Glauber dynamics of the Ising antiferromagnet on the diamond chain

Every site of the diamond chain (each hub site has 4 slanted bonds; each side site has 2 slanted bonds and 1 vertical bond) has a spin + or −. A configuration's weight has a factor 1/2 per bond with equal spins. At rate 1 each site is redrawn given the rest. Bound the generator's least nonzero decay rate Δ, for all large periodic systems whose length is a multiple of 6 cells.

All bounds and ranges are rounded outwards (lower limits down, upper ones up). The percentage width comes from the printed bounds.

Dobrushin's bound. A one-site difference between two coupled copies heals at rate 1. It spreads to a neighbour no faster than its influence, the total variation by which it changes that neighbour's law. So Δ ≥ 1 − Σ influence. Throughout, outside neighbours are treated as independent, even if shared or adjacent, which only adds cases. A site's law, as one neighbour (the partner) changes, with one row for each value of its odds:
other neighbours | odds +:− without the partner | P(+) if the partner is +, − | influence
hub site, slanted bond:
slanted +++ | 1:8 | 1/17, 1/5 | 12/85
slanted ++− | 1:2 | 1/5, 1/2 | 3/10
slanted +−− | 2:1 | 1/2, 4/5 | 3/10
slanted −−− | 8:1 | 4/5, 16/17 | 12/85
side site, slanted bond:
slanted +, vertical + | 1:4 | 1/9, 1/3 | 2/9
slanted +, vertical − | 1:1 | 1/3, 2/3 | 1/3
slanted −, vertical − | 4:1 | 2/3, 8/9 | 2/9
side site, vertical bond:
slanted ++ | 1:4 | 1/9, 1/3 | 2/9
slanted +− | 1:1 | 1/3, 2/3 | 1/3
slanted −− | 4:1 | 2/3, 8/9 | 2/9
Here weighting hub and side sites 5:4 multiplies each term by the neighbour's weight over the site's, and 1 − max((16/5)·1/3, (5/2)·0.3 + 1·1/3) is −1/12, so it fails.

Pairs. Minus the generator is a sum H of projectors hₓ = 1 − (conditional average over site x), which commute unless adjacent, so H² ≥ H + Σ{h,h′} over bonds. Also {h,h′} ≥ −c(th + h′/t) for any t > 0, with c the two sites' maximal correlation given the rest. The largest distinct values:
bond | their odds without each other | joint weights | c²
slanted | 1:8, 1:4 | [[1,8], [16,32]] | 96²/(9·48·17·40) = 8/255
slanted | 1:8, 1:1 | [[1,2], [16,8]] | 24²/(3·24·17·10) = 4/85
slanted | 1:2, 1:4 | [[1,8], [4,8]] | 24²/(9·12·5·16) = 1/15
slanted | 1:2, 1:1 | [[1,2], [4,2]] | 6²/(3·6·5·4) = 1/10
vertical | 1:4, 1:4 | [[1,8], [8,16]] | 48²/(9·24·9·24) = 4/81
vertical | 1:4, 1:1 | [[1,2], [8,4]] | 12²/(3·12·9·6) = 2/27
vertical | 1:1, 1:1 | [[1,2], [2,1]] | 3²/(3·3·3·3) = 1/9
So c ≤ 0.3163 on slanted bonds and 1/3 on vertical bonds. Then weighting hub and side sites 7:6 multiplies each term by the neighbour's weight over the site's, and 1 − max((24/7)·0.3163, (7/3)·0.3163 + 1·1/3) is about −0.084, so it fails.

The coefficient of h may depend on the other sites, which h leaves alone. An exact check shows {h,h′} + ah + a′h′ ≥ 0 with these a, listed by the site's odds without its partner, for partner +, −:
hub site, slanted bond: 1:8 → 0.242, 0.106; 1:2 → 0.288, 0.242; 2:1 → 0.242, 0.288; 8:1 → 0.106, 0.242
side site, slanted bond: 1:4 → 0.315, 0.252; 1:1 → 0.383, 0.383; 4:1 → 0.252, 0.315
side site, vertical bond: 1:4 → 0.338, 0.203; 4:1 → 0.203, 0.338; 1:1 → 0.334, 0.334
Over its bonds, a site's a add up, for example, to 0.106 + 3·0.288 = 0.97 amid slanted +++− (hub); 2·0.242 + 2·0.242 = 0.968 amid slanted ++−− (hub); 3·0.288 + 0.106 = 0.97 amid slanted +−−− (hub); 2·0.383 + 0.203 = 0.969 amid slanted ++, vertical − (side); 0.252 + 0.383 + 0.334 = 0.969 amid slanted +−, vertical + (side); 0.383 + 0.252 + 0.334 = 0.969 amid slanted +−, vertical − (side); 2·0.383 + 0.203 = 0.969 amid slanted −−, vertical + (side). The largest possible sum is 0.97, so Δ ≥ 0.03.

Clusters. A semidefinite program shares the products in H² among the bonds and the connected sets of k sites, so that each set's Σb{h,h′} + Σah is ≥ 0 for every boundary. Then Δ ≥ 1 − Σa, summed over the sets that contain a site.
k | shapes | boundary cases | Δ ≥ (each a constant) | Δ ≥ (each a depends on the neighbours) | unknowns in the latter | seconds
2 | 2 | 18 | fails (≈ −0.076) | 0.0329 | 20 | 0.01
3 | 3 | 65 | 0.291 | 0.328 | 72 | 0.09
4 | 3 | 114 | 0.322 | 0.339 | 108 | 0.6
5 | 5 | 288 | 0.338 | 0.343 | 183 | 13
Without the positive products of non-neighbours, k = 5 gives 0.335.

Upper bound. Δ ≤ ⟨H²⟩/⟨H⟩ for any test function. Take Σεₓuₓ, with u = 1, −1 on +, − and ε changing sign across slanted bonds only, of size 2:1 on hub and side sites. With dₓ = hₓuₓ, the ratio is 1 + 2Σ_bonds Re(ε*ε′)⟨dd′⟩/Σ_sites |ε|²⟨d²⟩. Each average lies between its extremes over all boundary conditions of a surrounding patch:
patch | ⟨d²⟩ hub | ⟨d²⟩ side | ⟨dd′⟩ slanted | ⟨dd′⟩ vertical | Δ ≤
6 sites (0.02 s) | 0.703 to 0.75 | 0.804 to 0.818 | 0.202 to 0.217 | 0.215 to 0.228 | 0.402
10 sites (0.03 s) | 0.718 to 0.724 | 0.81 to 0.812 | 0.207 to 0.21 | 0.221 to 0.223 | 0.366
14 sites (0.05 s) | 0.7206 to 0.7211 | 0.81087 to 0.81096 | 0.2084 to 0.2086 | 0.22175 to 0.22183 | 0.359
20 sites (0.8 s) | 0.72086 to 0.72088 | 0.810915 to 0.810918 | 0.208511 to 0.208515 | 0.221788 to 0.221791 | 0.358
Per cell, the last is 1 + (−16·0.208511 + 2·0.221791)/(4·0.72088 + 2·0.810918). So 0.343 ≤ Δ ≤ 0.358, a width of 4.2% of the upper bound.